26 free fermions in a dodecomino

· A · B · ·
C D E F G H
· I J K L ·

A to L are unit squares. Spinless fermions fill the lowest 26 levels λₙ of the continuum −∇² in their union, which has hard walls. Bound each level and the total energy. Which level is sin πx sin πy?

Bounds are rounded outwards (lower ones down, upper ones up). Gaps and percentages come from the printed bounds.

With area 12, the Li–Yau bound on the sum is 2π×26²/12 ≥ 353.9. Cutting the region into rectangles, and freeing each side that isn't entirely wall, lowers every level. A rectangle's levels are π² times the sum of (half-waves/length)² along x and y:

piece | size | hard on | levels/π²
A, B | 1×1 | left, right, top | 1 + (1/2)² = 5/4; too high: 1 + (3/2)² = 13/4
C | 1×1 | left, bottom, top | (1/2)² + 1 = 5/4; too high: (3/2)² + 1 = 13/4
DEFGIJKL | 4×2 | bottom | 0 + (1/4)² = 1/16; (1/4)² + (1/4)² = 1/8; (1/2)² + (1/4)² = 5/16; 0 + (3/4)² = 9/16; (1/4)² + (3/4)² = 5/8; (3/4)² + (1/4)² = 5/8; (1/2)² + (3/4)² = 13/16; 1 + (1/4)² = 17/16; (3/4)² + (3/4)² = 9/8; 0 + (5/4)² = 25/16; 1 + (3/4)² = 25/16; (1/4)² + (5/4)² = 13/8; (5/4)² + (1/4)² = 13/8; (1/2)² + (5/4)² = 29/16; (3/4)² + (5/4)² = 17/8; (5/4)² + (3/4)² = 17/8; (3/2)² + (1/4)² = 37/16; 1 + (5/4)² = 41/16; (3/2)² + (3/4)² = 45/16; 0 + (7/4)² = 49/16; (1/4)² + (7/4)² = 25/8; (5/4)² + (5/4)² = 25/8; (7/4)² + (1/4)² = 25/8; too high: (1/2)² + (7/4)² = 53/16
H | 1×1 | right, bottom, top | (1/2)² + 1 = 5/4; too high: (3/2)² + 1 = 13/4

Hard partitions raise every level:

piece | size | levels/π²
A, B, C, H | 1×1 | 1 + 1 = 2; too high: 1 + 2² = 5
DEFGIJKL | 4×2 | (1/4)² + (1/2)² = 5/16; (1/2)² + (1/2)² = 1/2; (3/4)² + (1/2)² = 13/16; (1/4)² + 1 = 17/16; (1/2)² + 1 = 5/4; 1 + (1/2)² = 5/4; (3/4)² + 1 = 25/16; (5/4)² + (1/2)² = 29/16; 1 + 1 = 2; (1/4)² + (3/2)² = 37/16; (1/2)² + (3/2)² = 5/2; (3/2)² + (1/2)² = 5/2; (5/4)² + 1 = 41/16; (3/4)² + (3/2)² = 45/16; 1 + (3/2)² = 13/4; (3/2)² + 1 = 13/4; (7/4)² + (1/2)² = 53/16; (5/4)² + (3/2)² = 61/16; (1/4)² + 2² = 65/16; (7/4)² + 1 = 65/16; (1/2)² + 2² = 17/4; 2² + (1/2)² = 17/4; too high: (3/2)² + (3/2)² = 9/2

Crouzeix–Raviart levels μₙ on triangles of diameter at most h give 1/λₙ ≤ 1/μₙ + (0.1893h)² (Liu). This proves λ₂₈ ≥ 39.8, which lets the Lehmann–Goerisch method turn 27 piecewise polynomial Ritz functions into lower bounds. Level by level, there are four lower bounds and two upper ones:

n | ≥ cut | ≥ enclosing 6×3 box | ≥ Liu | ≥ Lehmann | ≤ Ritz | ≤ partitioned
1 | 0.61 | 1.37 | 2.78 | 2.8014 | 2.8015 | 3.09
2 | 1.23 | 2.19 | 4.36 | 4.3956 | 4.3957 | 4.94
3 | 3.08 | 3.56 | 6.85 | 6.9123 | 6.9124 | 8.02
4 | 5.55 | 4.66 | 8.69 | 8.7721 | 8.7722 | 10.49
5 | 6.16 | 5.48 | 9.58 | 9.6634 | 9.6635 | 12.34
6 | 6.16 | 5.48 | 11.07 | 11.1581 | 11.1582 | 12.34
7 | 8.01 | 6.85 | 12.29 | 12.3767 | 12.3768 | 15.43
8 | 10.48 | 7.95 | 14.26 | 14.3818 | 14.3819 | 17.89
9 | 11.10 | 8.77 | 14.61 | 14.7200 | 14.7202 | 19.74
10 | 12.33 | 10.14 | 15.04 | 15.1452 | 15.1453 | 19.74
11 | 12.33 | 10.96 | 16.17 | 16.2951 | 16.2952 | 19.74
12 | 12.33 | 10.96 | 18.12 | 18.2711 | 18.2712 | 19.74
13 | 12.33 | 11.24 | 19.60 | 19.7392 | 19.7393 | 19.74
14 | 15.42 | 12.33 | 21.65 | 21.8999 | 21.9000 | 22.83
15 | 15.42 | 14.25 | 22.66 | 22.9045 | 22.9046 | 24.68
16 | 16.03 | 14.25 | 22.97 | 23.2529 | 23.2531 | 24.68
17 | 16.03 | 14.53 | 23.60 | 23.8486 | 23.8488 | 25.30
18 | 17.88 | 16.72 | 25.60 | 25.9465 | 25.9468 | 27.76
19 | 20.97 | 17.82 | 27.85 | 28.2160 | 28.2164 | 32.08
20 | 20.97 | 17.82 | 28.49 | 28.8727 | 28.8731 | 32.08
21 | 22.82 | 18.64 | 28.78 | 29.1355 | 29.1360 | 32.70
22 | 25.29 | 18.64 | 31.90 | 32.3555 | 32.3565 | 37.63
23 | 27.75 | 19.73 | 33.44 | 34.0134 | 34.0149 | 40.10
24 | 30.22 | 20.01 | 33.98 | 34.4749 | 34.4767 | 40.10
25 | 30.84 | 21.93 | 34.86 | 35.4331 | 35.4357 | 41.95
26 | 30.84 | 21.93 | 36.69 | 37.2817 | 37.2889 | 41.95

Below, bracketing sums the cut and partitioned columns, and the finer Liu row and the last row sum theirs. The other rows are separate runs. Rows with a polynomial degree use Lehmann–Goerisch and Ritz, on meshes that are plain or graded towards the re-entrant corners. Liu's totals are compared with the last upper bound.

method | size | total ≥ | total ≤ | gap/upper | time
bracketing | 5 and 5 pieces | 392 | 608 | 36% | –
Liu, h = 0.35 | 536 edges | 452.8 | – | 15% | 90 ms
Liu, h = 0.088 | 9056 edges | 525.8 | – | 1.2% | 1.7 s
degree 2 | 153 functions | no bound, as Ritz value 27 is 43.23 | 566.2 | – | 10 ms
degree 3 | 373 functions | 507 | 535 | 5.2% | 50 ms
degree 3, graded | 985 functions | 523 | 534 | 2.1% | 0.2 s
degree 5, graded | 4581 functions | 532.267 | 532.285 | 0.0034% | 0.9 s

The function sin πx sin πy vanishes on every grid line, so 2π² = 19.739… is an exact level. Only the enclosure of λ₁₃ contains it, so it is that level, and simple. It has 12 nodal domains, where Courant's theorem allows 13.